BC₃²²⁺ as a kite: a lower bound from the local energy of a combination of Slater functions

An electron moves around these fixed nuclei, with positions (x, y, z) in bohr:
  1: charge 5 at (0.587, 0, 0)
  2: charge 6 at (−0.313, 0, 0)
  3: charge 6 at (−0.013, 0.3, 0)
  4: charge 6 at (−0.013, −0.3, 0)
E is the ground-state energy. In atomic units, without the constant repulsion between the nuclei, H = −∇²/2 + V, where V is the sum over the nuclei of −(charge)/(distance from the nucleus). Write Δ for ∇².
A variational calculation with many Gaussians gives E ≈ −56.52 (computed). The task is to prove a lower bound without a basis set.

Terms that are alike share a coefficient, and are written as sums:
  Σ is over all the nuclei
  Σ_K is over the pairs (2, 3) and (2, 4), 0.42 apart
  Σ_L is over the pair (3, 4), 0.60 apart
  Σ_M is over the pairs (1, 3) and (1, 4), 0.67 apart
  Σ_T is over the triple (2, 3, 4)
Inside a sum, a, b and d are the electron's distances from the first, second and third nucleus. So |∇a| = 1 and Δa = 2/a, and c = ∇a·∇b is the cosine of the angle between the directions to the two nuclei. Also r² = x² + y² + z².

For a positive function P, which may have cusps but no kink across a surface, the local energy of φ = P is
  W = Hφ/φ = V − ΔP/(2P).
For any state ψ, integration by parts gives ⟨ψ|H − W|ψ⟩ = ∫|∇ψ − ψ∇φ/φ|²/2 ≥ 0, so E ≥ inf W (Barta's inequality). If P is a linear combination of fixed functions, W ≥ a given bound is one linear constraint on the coefficients for each point, so the best bound comes from linear programs, and needs no integrals. Only a few constraints are active. Adding a multiple of f to P changes W at the rate ((V − W)f − Δf/2)/P. The sum of these rates, weighted by the active constraints' Lagrange multipliers, is the rate at which the best bound starts to change, so it gives the coefficient's sign. The exception is an f that outgrows P far away, as a negative coefficient would then make P negative. Limits are for ε → 0⁺. Where W diverges, the constraint is that its leading coefficient is not negative, and the rates are those of that coefficient. The rates use the printed coefficients. Multipliers and optimized values are only computed. The multipliers add up to 1, apart from those where W diverges, and negligible ones are left out. “Proved” means that P > 0 and W ≥ the bound were verified for all configurations by interval arithmetic on boxes, with 1/r as a coordinate far away, and with each pole bounded through its coefficient. Proved bounds are rounded down, and the gaps and their percentages come from the bounds and E as printed.

Far away, W tends to −k²/2 if P falls off as exp(−kr), so the bound can only approach E if k ≤ √(−2E) ≈ 10.6. Start with equal orbitals on all the nuclei, P = Σ(exp(−9.3a)). At a nucleus, W has a pole with coefficient 9.3/P minus the charge. For one nucleus of each kind:
  nucleus 1: P ≈ 1.004, coefficient 4.263
  nucleus 2: P ≈ 1.039, coefficient 2.951
  nucleus 3: P ≈ 1.025, coefficient 3.073
No pole is negative, and E ≥ −82 is proved, which leaves a gap of 25 to the computed E. W is lowest at (−0.04, 0, 0), 0.27 from nucleus 2, which is constraint (1).

Each new term comes from a scan of simple ones, with exponents and constants sized from the variational calculation. Every candidate in turn is added, with all the coefficients roughly optimized, and is set aside if that fails or makes them very large. One of the rest is picked by how close its bound comes to the computed E, with a penalty for a long formula. The other candidates shown are sampled afterwards, favouring those that gain, but leaving out any that beat it or nearly tie. Pairs of the candidates shown are tried too, though some may be skipped. A pair is kept only if it looks clearly better than those tried that include the term picked and have no tiny coefficient. The search also tries dropping a term that it added earlier. These tries are reported only when they are adopted.

Round 1. About 130 candidates are tried for a term βf, including these:
  f = Σ_K(b² exp(−9.3a)), Δf = Σ_K((6 − 18.6b²/a + 86.49b² − 37.2bc) exp(−9.3a)). It outgrows P far away, so β ≥ 0.
  f = Σ_T((a + b + d) exp(−3.1a − 3.1b − 3.1d)). It outgrows P far away, so β ≥ 0.
  f = Σ_K(exp(−4.65a − 9.3b)), Δf = Σ_K((−9.3/a − 18.6/b + 21.6225(5 + 4c)) exp(−4.65a − 9.3b)).
  f = y² exp(−15√(0.05 + r²)), Δf = (2 + 225r²y²/(0.05 + r²) + 15r²y²/((0.05 + r²)√(0.05 + r²)) − 105y²/√(0.05 + r²)) exp(−15√(0.05 + r²)).
  f = Σ_M(exp(−9.3b)/(0.2 + a)), Δf = Σ_M((−18.6/(b(0.2 + a)) + 86.49/(0.2 + a) − 2/(a(0.2 + a)²) + 18.6c/(0.2 + a)² + 2/(0.2 + a)³) exp(−9.3b)).
With all the coefficients optimized again:
  f | rate at (1) | best β | bound
  Σ_K(b² exp(−9.3a)) | −2.6 | no gain (meaning under about 1% of what is left to gain)
  Σ_T((a + b + d) exp(−3.1a − 3.1b − 3.1d)) | 8.8 | 6.9 | −65.2
  Σ_K(exp(−4.65a − 9.3b)) | 1.5 | 0.95 | −80.3
  y² exp(−15√(0.05 + r²)) | −0.16 | −18 | −79.7
  Σ_M(exp(−9.3b)/(0.2 + a)) | −1.1 | no gain
Keep Σ_T((a + b + d) exp(−3.1a − 3.1b − 3.1d)), so that P = Σ(exp(−9.3a)) + β Σ_T((a + b + d) exp(−3.1a − 3.1b − 3.1d)).
With β = 7, E ≥ −65.3 is proved, which leaves a gap of 8.8.
At the optimum, the active constraint is:
  (1) (−0.195, 0, 0), 0.12 from nucleus 2: multiplier 1

Round 2. About 130 candidates are tried for a term γf, including these:
  f = Σ_M(exp(−4.65a − 9.3b)), Δf = Σ_M((−9.3/a − 18.6/b + 21.6225(5 + 4c)) exp(−4.65a − 9.3b)).
  f = Σ_K(exp(−9.3a)/(0.2 + b)), Δf = Σ_K((−18.6/(a(0.2 + b)) + 86.49/(0.2 + b) − 2/(b(0.2 + b)²) + 18.6c/(0.2 + b)² + 2/(0.2 + b)³) exp(−9.3a)).
  f = Σ_K(exp(−4.65a − 4.65b)/(a + b)), Δf = Σ_K((−9.3/(a(a + b)) − 9.3/(b(a + b)) + 43.245(1 + c)/(a + b) − 2/(a(a + b)²) − 2/(b(a + b)²) + 18.6(1 + c)/(a + b)² + 4(1 + c)/(a + b)³) exp(−4.65a − 4.65b)).
  f = Σ_K((a + b)² exp(−4.65a − 4.65b)), Δf = Σ_K((4(a + b)/a − 9.3(a + b)²/a + 4(a + b)/b − 9.3(a + b)²/b + 4(1 + c) − 37.2(1 + c)(a + b) + 43.245(1 + c)(a + b)²) exp(−4.65a − 4.65b)). It outgrows P far away, so γ ≥ 0.
  f = Σ_K(exp(−9.3a − 4.65b)), Δf = Σ_K((−18.6/a − 9.3/b + 21.6225(5 + 4c)) exp(−9.3a − 4.65b)).
With all the coefficients optimized again:
  f | rate at (1) | best γ | bound
  Σ_M(exp(−4.65a − 9.3b)) | −0.16 | −1.2 | −65.0
  Σ_K(exp(−9.3a)/(0.2 + b)) | 28 | 0.12 | −62.8
  Σ_K(exp(−4.65a − 4.65b)/(a + b)) | 15 | 0.36 | −62.4
  Σ_K((a + b)² exp(−4.65a − 4.65b)) | −1.0 | no gain
  Σ_K(exp(−9.3a − 4.65b)) | 5.2 | 1.1 | −62.1
Keep Σ_K(exp(−9.3a − 4.65b)), so that P = Σ(exp(−9.3a)) + β Σ_T((a + b + d) exp(−3.1a − 3.1b − 3.1d)) + γ Σ_K(exp(−9.3a − 4.65b)).
With γ = 1 and β = 11, E ≥ −62.2 is proved, which leaves a gap of 5.7.
At the optimum, the active constraints are:
  (1) (0.33, 0, 0), 0.26 from nucleus 1: multiplier 0.63
  (2) (−0.041, 0.205, 0), 0.099 from nucleus 3: multiplier 0.37

Round 3. About 130 candidates are tried for a term δf, including these:
  f = Σ_K(exp(−1.86a − 7.44b)), Δf = Σ_K((−3.72/a − 14.88/b + 3.4596(17 + 8c)) exp(−1.86a − 7.44b)).
  f = Σ_L((a + b) exp(−4.65a − 4.65b)), Δf = Σ_L((2/a − 9.3(a + b)/a + 2/b − 9.3(a + b)/b − 18.6(1 + c) + 43.245(1 + c)(a + b)) exp(−4.65a − 4.65b)).
  f = Σ_M(exp(−9.3a)/(0.2 + b)), Δf = Σ_M((−18.6/(a(0.2 + b)) + 86.49/(0.2 + b) − 2/(b(0.2 + b)²) + 18.6c/(0.2 + b)² + 2/(0.2 + b)³) exp(−9.3a)).
  f = Σ_M(exp(−9.3a − 4.65b)), Δf = Σ_M((−18.6/a − 9.3/b + 21.6225(5 + 4c)) exp(−9.3a − 4.65b)).
With all the coefficients optimized again:
  f | rates at (1), (2) | weighted sum | best δ | bound
  Σ_K(exp(−1.86a − 7.44b)) | −1.1, 5.9 | 1.5 | 0.20 | −62.0
  Σ_L((a + b) exp(−4.65a − 4.65b)) | 0.49, 0.0054 | 0.31 | 5.9 | −60.7
  Σ_M(exp(−9.3a)/(0.2 + b)) | 12, −0.49 | 7.4 | 0.075 | −61.8
  Σ_M(exp(−9.3a − 4.65b)) | 2.7, −0.052 | 1.7 | 0.32 | −61.7
Keep Σ_L((a + b) exp(−4.65a − 4.65b)), so that P = Σ(exp(−9.3a)) + β Σ_T((a + b + d) exp(−3.1a − 3.1b − 3.1d)) + γ Σ_K(exp(−9.3a − 4.65b)) + δ Σ_L((a + b) exp(−4.65a − 4.65b)).
With δ = 6, γ = 2.2 and β = 7, E ≥ −60.9 is proved, which leaves a gap of 4.4.

So far, P = Σ(exp(−9.3a)) + 7 Σ_T((a + b + d) exp(−3.1a − 3.1b − 3.1d)) + 2.2 Σ_K(exp(−9.3a − 4.65b)) + 6 Σ_L((a + b) exp(−4.65a − 4.65b))
gives E ≥ −60.9. The gap is 7.7% of the binding energy, −E.

The search went further, and tried other values of k. Those steps are left out, as each gained little or was not proved, but they did lead to a better bound. The best one proved is E ≥ −59.9, which leaves a gap of 3.4, and comes from
  P = Σ(exp(−9.3a)) + 7.6 Σ_T((a + b + d) exp(−3.1a − 3.1b − 3.1d)) + 1.7 Σ_K(exp(−9.3a − 4.65b)) + 5 Σ_L((a + b) exp(−4.65a − 4.65b)) − 80z² exp(−15√(0.05 + r²)) − 0.35 Σ_L(b exp(−9.3a) + a exp(−9.3b)).